Testing a bound from the variance for a quartic single well

(a) A particle on the line has H = −d²/dx² + V with V = 2x⁴ − 2x³ − x/2 (ħ²/2m = 1). E₀ is its lowest energy. The state ψ = φ = e^(−(x − 1/2)²) has mean energy η and variance σ². Let C = η − σ. Prove or refute the claim E₀ ≥ C.
(b) As in (a), with V = 2x⁴ − 2x³ − x.
(c) As in (a), with V = 2x⁴ − 2x³ − 2x.

Bounds are rounded outwards (lower ones down, upper ones up), and in the proof C is rounded towards E₀. Gaps and percentages come from the rounded numbers as printed.

(a) For ψ = φ = e^(−(x − 1/2)²), (H − 1)ψ = (2x⁴ − 2x³ − 4x² + 7x/2)φ. Averaging over the normalized φ², x is Gaussian with mean 1/2 and variance 1/4, so ⟨x⟩ = 1/2, ⟨x²⟩ = 1/2, ⟨x³⟩ = 1/2, ⟨x⁴⟩ = 5/8, ⟨x⁵⟩ = 13/16, ⟨x⁶⟩ = 19/16, ⟨x⁷⟩ = 29/16 and ⟨x⁸⟩ = 191/64. Then
  (ψ, (H − 1)ψ) = ⟨2x⁴ − 2x³ − 4x² + 7x/2⟩ = 5/4 − 1 − 2 + 7/4 = 0
  ‖(H − 1)ψ‖² = ⟨4x⁸ − 8x⁷ − 12x⁶ + 30x⁵ + 2x⁴ − 28x³ + 49x²/4⟩ = 191/16 − 29/2 − 57/4 + 195/8 + 5/4 − 14 + 49/8 = 15/16
so η = 1 and σ² = 15/16. So C = 1 − √(15/16) = 1 − √15/4 < 0.04. Some point of the spectrum lies within σ of η, but it need not be the lowest.

For real W(x), integrating ‖ψ′ + Wψ‖² by parts gives H = A†A + U, with A = d/dx + W and U = V + W′ − W². As A†A ≥ 0, E₀ ≥ inf U, and a number lies under U if the difference can be written with no negative term. With W = bx + a, U = 2x⁴ − 2x³ − b²x² − (2ab + 1/2)x + b − a², and inf U is largest near a = −0.614 and b = 1.15. For W = x − 1/2,
  W′ = 1 and W² = x² − x + 1/4
  U = 2x⁴ − 2x³ − x² + x/2 + 3/4
  U − 1/5 = 2x⁴ − 2x³ − x² + x/2 + 11/20 = 2(x² − x/2 − 5/12)² + (1/6)(x − 1)² + 13/360 ≥ 0
so E₀ ≥ 1/5 = 0.2. That exceeds C, so the claim is true here.

Upper bound. The mean energy of any trial state is at least E₀. Take ψ = φ = e^(−5(x − 1/3)²/6), so that ψ′/φ = 5/9 − 5x/3. Averaging over the normalized φ², x is Gaussian with mean 1/3 and variance 3/10, so ⟨x⟩ = 1/3, ⟨x²⟩ = 37/90, ⟨x³⟩ = 91/270 and ⟨x⁴⟩ = 3907/8100. Then
  kinetic = ⟨25x²/9 − 50x/27 + 25/81⟩ = 185/162 − 50/81 + 25/81 = 5/6
  potential = ⟨2x⁴ − 2x³ − x/2⟩ = 3907/4050 − 91/135 − 1/6 = 251/2025
and E₀ ≤ 5/6 + 251/2025 = 3877/4050 < 0.96.

So 0.20 ≤ E₀ ≤ 0.96, a gap of 50% of the zero-point energy (1.51). Numerically (uncertified) E₀ ≈ 0.905. On the same scale the lower bound misses it by 47%, and the upper by 3.6%. C ≈ 0.032 lies below the numerical E₀ by 58% of that scale. The next level is near 4.08, against η ≈ 1.00.

(b) For ψ = φ = e^(−(x − 1/2)²), (H − 1)ψ = (2x⁴ − 2x³ − 4x² + 3x)φ. Averaging over the normalized φ², x is Gaussian with mean 1/2 and variance 1/4, so ⟨x⟩ = 1/2, ⟨x²⟩ = 1/2, ⟨x³⟩ = 1/2, ⟨x⁴⟩ = 5/8, ⟨x⁵⟩ = 13/16, ⟨x⁶⟩ = 19/16, ⟨x⁷⟩ = 29/16 and ⟨x⁸⟩ = 191/64. Then
  (ψ, (H − 1)ψ) = ⟨2x⁴ − 2x³ − 4x² + 3x⟩ = 5/4 − 1 − 2 + 3/2 = −1/4
  ‖(H − 1)ψ‖² = ⟨4x⁸ − 8x⁷ − 12x⁶ + 28x⁵ + 4x⁴ − 24x³ + 9x²⟩ = 191/16 − 29/2 − 57/4 + 91/4 + 5/2 − 12 + 9/2 = 15/16
so η = 1 − 1/4 = 3/4 and σ² = 15/16 − (1/4)² = 7/8. So C = 3/4 − √(7/8) = 3/4 − √14/4 < −0.185.

With W = ax², U = (2 − a²)x⁴ − 2x³ + (2a − 1)x, and inf U is largest near a = 0.734. For W = 3x²/4,
  W′ = 3x/2 and W² = 9x⁴/16
  U = 23x⁴/16 − 2x³ + x/2
  U + 1/8 = 23x⁴/16 − 2x³ + x/2 + 1/8 = (23/16)(x² − 16x/23 − 1/4)² + 17x²/736 + 9/256 ≥ 0
so E₀ ≥ −1/8 = −0.125. That exceeds C, so the claim is true here. From above, E₀ ≤ η.

So −0.125 ≤ E₀ ≤ 0.750, a gap of 51% of the zero-point energy (1.73). Numerically (uncertified) E₀ ≈ 0.6818. On the same scale the lower bound misses it by 47%, and the upper by 3.9%. C ≈ −0.1854 lies below the numerical E₀ by 50% of that scale. The next level is near 3.96, against η ≈ 0.750.

(c) For ψ = φ = e^(−(x − 1/2)²), Hψ = (2x⁴ − 2x³ − 4x² + 2x + 1)φ. Averaging over the normalized φ², x is Gaussian with mean 1/2 and variance 1/4, so ⟨x⟩ = 1/2, ⟨x²⟩ = 1/2, ⟨x³⟩ = 1/2, ⟨x⁴⟩ = 5/8, ⟨x⁵⟩ = 13/16, ⟨x⁶⟩ = 19/16, ⟨x⁷⟩ = 29/16 and ⟨x⁸⟩ = 191/64. Then
  (ψ, Hψ) = ⟨2x⁴ − 2x³ − 4x² + 2x + 1⟩ = 5/4 − 1 − 2 + 1 + 1 = 1/4
  ‖Hψ‖² = ⟨4x⁸ − 8x⁷ − 12x⁶ + 24x⁵ + 12x⁴ − 20x³ − 4x² + 4x + 1⟩ = 191/16 − 29/2 − 57/4 + 39/2 + 15/2 − 10 − 2 + 2 + 1 = 19/16
so η = 1/4 and σ² = 19/16 − (1/4)² = 9/8. So C = 1/4 − √(9/8) = 1/4 − 3√2/4 < −0.81.

With W = bx² + a, U = (2 − b²)x⁴ − 2x³ − 2abx² + (2b − 2)x − a², and inf U is largest near a = −0.488 and b = 1.04. For W = x² − 1/2,
  W′ = 2x and W² = x⁴ − x² + 1/4
  U = x⁴ − 2x³ + x² − 1/4
  U + 1/4 = x⁴ − 2x³ + x² = x²(x − 1)² ≥ 0
so E₀ ≥ −1/4 = −0.25. That exceeds C, so the claim is true here.

Upper bound. The mean energy of any trial state is at least E₀. Take ψ = φ = e^(−(x − 2/3)²), so that ψ′/φ = 4/3 − 2x. Averaging over the normalized φ², x is Gaussian with mean 2/3 and variance 1/4, so ⟨x⟩ = 2/3, ⟨x²⟩ = 25/36, ⟨x³⟩ = 43/54 and ⟨x⁴⟩ = 1363/1296. Then
  kinetic = ⟨4x² − 16x/3 + 16/9⟩ = 25/9 − 32/9 + 16/9 = 1
  potential = ⟨2x⁴ − 2x³ − 2x⟩ = 1363/648 − 43/27 − 4/3 = −533/648
and E₀ ≤ 1 − 533/648 = 115/648 < 0.18.

A more flexible state does better. Take ψ = (1 − 3x/8)φ with φ = e^(−3(x − 1)²/4), so that ψ′/φ = 9x²/16 − 33x/16 + 9/8. Averaging over the normalized φ², x is Gaussian with mean 1 and variance 1/3, so ⟨x⟩ = 1, ⟨x²⟩ = 4/3, ⟨x³⟩ = 2, ⟨x⁴⟩ = 10/3, ⟨x⁵⟩ = 6 and ⟨x⁶⟩ = 104/9. Then
  norm = ⟨9x²/64 − 3x/4 + 1⟩ = 3/16 − 3/4 + 1 = 7/16
  kinetic = ⟨81x⁴/256 − 297x³/128 + 1413x²/256 − 297x/64 + 81/64⟩ = 135/128 − 297/64 + 471/64 − 297/64 + 81/64 = 51/128
  potential = ⟨9x⁶/32 − 57x⁵/32 + 7x⁴/2 − 73x³/32 + 3x²/2 − 2x⟩ = 13/4 − 171/16 + 35/3 − 73/16 + 2 − 2 = −1/3
and E₀ ≤ (51/128 − 1/3)/(7/16) = 25/168 < 0.15.

So −0.25 ≤ E₀ ≤ 0.15, a gap of 19% of the zero-point energy (2.10). Numerically (uncertified) E₀ ≈ 0.104. On the same scale the lower bound misses it by 17%, and the upper bounds 0.18 and 0.15 by 3.6% and 2.2%. C ≈ −0.811 lies below the numerical E₀ by 44% of that scale. The next level is near 3.68, against η ≈ 0.250.